The Hartree–Fock weight in XeO₃, from energy moments

XeO₃ has three equal bonds from Xe, spaced evenly about the z axis at the polar angle ∠OXez, one of them in the yz plane. It has Xe–O = 1.77 Å and ∠OXez = 68°. Ĥ is the Coulomb Hamiltonian of 8 electrons (42 more are frozen) in 7 orbitals: 8e⁴ 1a₂² 8a₁² of Hartree–Fock (RHF) in def2-TZVP (whose core potential replaces a further 28 electrons, not counted in the labels), and the span of their 3 most occupied MP2 natural virtuals. Its rounded integrals define a finite-basis problem, not the continuum one. Energies are in mEh, with totals counted from E(RHF) = −552.472 Eh. The Fock levels are 8e −526, 1a₂ −522, 8a₁ −485, 9a₁ 228 and 9e 255. Percentages are uncertified weights of vectors in excitations i → a of the RHF determinant (only the largest are listed).

ψ is the lowest of 254 ¹A′ states (in Cs), with energy E₀. Bound w = |⟨Φ|ψ⟩|², for the RHF determinant Φ, from its Lanczos coefficients a_k (diagonal) and b_k, which encode its energy moments, and a sharp floor under the second level. Bounds are rounded outwards. Widths are taken from the printed bounds; other table entries, intermediate steps and diagnostics use unrounded values.

As exceptions, (V/D)², the share of the variance and the share of the slack come from the printed numbers.

The second ¹A′ level (94% 8a₁ → 9a₁), rounded down, is β = 333. A verified Cholesky factorization of Ĥ − β plus a rank-one term proves that only ψ lies below it (this step needs the whole matrix, and is not timed below). So w is Φ's whole weight below 333. These are the heaviest excitations in ψ, each with the norm V and mean energy D of its part of ĤΦ, and the first-order weight (V/D)² (all uncertified):
excitation | coupling V | energy D | (V/D)² | weight in ψ
8e 1a₂ → 9a₁ 9e | 123 | 1020 | 0.015 | 0.011
8e² → 9a₁² | 92 | 969 | 0.0090 | 0.0073
8e² → 9a₁ 9e | 93 | 984 | 0.0089 | 0.0069
8e 8a₁ → 9a₁ 9e | 79 | 963 | 0.0067 | 0.0045
8e 1a₂ → 9e² | 76 | 1067 | 0.0051 | 0.0039

Their V² make up 68% of the variance, b₁² = 255.49². With a₁ = 0, Cantelli's inequality gives w ≥ 333²/(333² + 255.49²) ≈ 0.629. Next, a₂ = 1201.87, so the Ritz values are 600.935 ∓ √(600.935² + 255.49²) = −52.06 and 1253.93. As E₀ is below the first, averaging (Ĥ − 1253.93)² in Φ gives w ≤ (255.49² + 1253.93²)/1305.99² ≈ 0.961 (Gauss). For the other side, the pivots of the Lanczos matrix minus β start from d₁ = −333, with d₂ = 1201.87 − 333 + 255.49²/333 = 1064.9. Closing the chain with a* = β + b₂²/d₂ = 333 + 366.66²/1064.9 = 459.2 makes β an eigenvalue, with the levels −64.6, 333 and 1392.8 (Gauss–Radau) and the lowest eigenvector (1, −0.2530, 0.1771). No spectrum with these moments has less weight below β (Chebyshev–Markov–Stieltjes), so w ≥ 1/(1 + 0.2530² + 0.1771²) ≈ 0.912.

Repeating this for 7 steps (0.7 ms to find a_k and b_k), the lowest levels also enclose E₀ (Lehmann, Ritz). The last column uses the uncertified w = 0.94716:
k | a_k | b_k | d_k | a* | E₀ ≥ | E₀ ≤ | w ≥ | w ≤ | width/(1 − w)
1 | 0 | 255 | −333 | 137 | −196.1 | 0 | 0.629 | 1 | 7.0
2 | 1202 | 367 | 1065 | 459 | −64.7 | −52.0 | 0.912 | 0.961 | 0.93
3 | 1835 | 804 | 1376 | 802 | −57.2 | −55.0 | 0.943 | 0.955 | 0.23
4 | 1410 | 939 | 608 | 1784 | −56.76 | −56.01 | 0.9458 | 0.9506 | 0.091
5 | 2435 | 683 | 651 | 1050 | −56.63 | −56.47 | 0.9466 | 0.9480 | 0.026
6 | 1918 | 767 | 868 | 1010 | −56.584 | −56.547 | 0.94700 | 0.94736 | 0.0068
7 | 1882 | 676 | 872 | 857 | −56.5711 | −56.5636 | 0.947128 | 0.947214 | 0.0016

At k = 3, 35% of the slack is in the lower bound, whose spectrum puts 0.017 at 333. The true second level has 0.0043, and the heaviest excited levels have 0.0075 at 412 (93% 8e → 9e), 0.0077 at 1176 (40% 8e 1a₂ 8a₁ → 9a₁² 9e) and 0.018 at 1191 (16% 8e 8a₁² → 9a₁² 9e), uncertified. Lowering β to 138 or 21 would leave w ≥ 0.921 or 0.803. Knowing E₀ = −56.57 would give Eckart's w ≥ 333/389.57 ≈ 0.854, and Gordon's w ≤ 1/(1 + (56.57/255.49)²) ≈ 0.954, and then [0.9426, 0.9497] at k = 2, [0.9465, 0.9477] at k = 3 and [0.94691, 0.94726] at k = 4.

Varying Xe–O, with new orbitals each time:
Xe–O | b₁ | a₂ | b₂ | β | w ≥ (Cantelli) | w at k = 2 | w later | heaviest excitation
1.50 Å | 242 | 1720 | 354 | 575 | 0.849 | [0.9716, 0.9814] | [0.97926, 0.98017] at k = 3 | 0.57% 8e 1a₂ → 9e 9a₁
1.77 Å | 255 | 1202 | 367 | 333 | 0.629 | [0.912, 0.961] | [0.9458, 0.9506] at k = 4 | 1.1% 8e 1a₂ → 9a₁ 9e
2.10 Å | 176 | 1028 | 422 | 253 | 0.673 | [0.904, 0.973] | [0.9421, 0.9457] at k = 5 | 1.1% 1a₂ 8e → 9a₁ 9e
2.40 Å | 134 | 990 | 217 | 337 | 0.863 | [0.9727, 0.9827] | [0.9791, 0.9811] at k = 3 | 0.87% 8e² → 9e²

So w is lower at 2.10 Å than at any other value shown.